A particle in a floor plan of seven rectangles

A · · ·
B C D E
F G · ·

The columns are 3, 4, 1 and 2 wide, and the rows, from the top, 2, 1 and 2 high. Bound the lowest eigenvalue λ of the continuum −∇² in the lettered region, with ψ = 0 on its walls. Where is the coarse lower bound's slack?

Bounds are rounded outwards (lower ones down, upper ones up). Gaps come from the printed bounds.

Enlarging the region lowers λ, so the enclosing 10×5 box gives λ ≥ π²(1/100 + 1/25) ≥ 0.4934. Rounding it into a disc of the same area 30 also lowers it (Faber–Krahn), so λ ≥ 2.4048²π/30 ≥ 0.6056. Along a wall-to-wall chord of length ℓ, the kinetic energy is at least π²/ℓ² per unit probability. Summed over the axis-parallel chords through a point, 1/ℓ² is 1/100 + 1/25 = 1/20 in B; 1/49 + 1/25 = 74/1225 in F; 1/100 + 1/9 = 109/900 in C; 1/49 + 1/9 = 58/441 in G; 1/25 + 1/9 = 34/225 in A; 1/100 + 1 = 101/100 in D and E. So λ ≥ π²/20 ≥ 0.4934.

The inscribed 7×3 rectangle BCFG gives λ ≤ 58π²/441 ≤ 1.299. A better trial state mixes the normalized ground states of two rectangles, each extended by zero: u₁ on BCFG (7×3, level 1.299) and u₂ on ABF (3×5, level 1.492). Where they overlap, (∫uᵢuⱼ, ∫∇uᵢ·∇uⱼ) is (0.364, 0.218) for u₁u₂. These are rounded to the safe side, and ψ = 5u₁ + 3u₂ has ∫ψ² ≥ 44.92 and ∫|∇ψ|² ≤ 52.443, so λ ≤ 1.168.

Hersch's method gives each shared edge its own number p, and adds p∫ψ² over that edge to the energy on one side and −p∫ψ² on the other, which changes nothing in total. Each rectangle then separates into intervals with these Robin coefficients at their ends (∞ at walls), and λ is at least the lowest rectangle's level. The table gives each interval's two coefficients and its ground state, with rounded constants and coordinates measured within the rectangle, and adds up the exact levels, each rounded down.

rectangle | x ends: ground state | y ends: ground state | level ≥
A | (∞, ∞): sin(πx/3) | (−0.54, ∞): sinh(0.247(2−y)) | 1.096 − 0.061 = 1.035
B | (∞, 0.64): sin(0.757x) | (0, 0.54): cos(0.675y) | 0.573 + 0.455 = 1.028
C | (−0.64, 2.97): sinh(0.635(4−x) + 0.22) | (−0.47, ∞): sin(1.20(1−y)) | −0.404 + 1.431 = 1.027
D | (−2.97, 2.97): exp(−2.97x) | (∞, ∞): sin(πy) | −8.821 + 9.869 = 1.048
E | (−2.97, ∞): sinh(2.97(2−x)) | (∞, ∞): sin(πy) | −8.821 + 9.869 = 1.048
F | (∞, 0.23): sin(0.639x) | (∞, 0): sin(πy/4) | 0.408 + 0.616 = 1.024
G | (−0.23, ∞): sin(0.121(4−x)) | (∞, 0.47): sin(1.00y) | 0.014 + 1.008 = 1.022

Hence λ ≥ 1.022, set by G. Subdividing tightens this. Each row below uses the optimal p on its grid for the lower bound, and Rayleigh–Ritz with piecewise biquadratic functions for the upper one. Graded parts grow as 1:3:5:… from both ends.

parts per side | numbers p | functions | lower | upper | gap/upper | time
1 | 7 | 15 | 1.027 | 1.108 | 7.3% | 8 ms
2 equal | 42 | 85 | 1.046 | 1.091 | 4.1% | 10 ms
4 equal | 196 | 393 | 1.064 | 1.086 | 2.0% | 30 ms
8 equal | 840 | 1681 | 1.0745 | 1.0839 | 0.87% | 0.1 s
8 graded | 840 | 1681 | 1.0785 | 1.0830 | 0.42% | 0.1 s
16 graded | 3472 | 6945 | 1.0815 | 1.0828 | 0.12% | 0.6 s

The certificate's 1.022 closes 87% of the gap between Faber–Krahn's 0.6056 and the upper bound 1.0828.

With undivided rectangles, the best p makes all 7 levels equal, and their Lagrange multipliers act as probabilities. On the best trial state the 7 inequalities have a total slack of 1.0828 − 1.027 ≈ 0.056. The shares, uncertified, are:

rectangle | multiplier | trial probability | slack
F | 31.7% | 35.0% | 7.4%
B | 27.0% | 25.4% | 65.8%
G | 22.6% | 22.7% | 1.3%
A | 12.2% | 10.4% | 14.0%
C | 6.5% | 6.5% | 11.5%
the other two together | <0.1% | <0.1% | <0.1%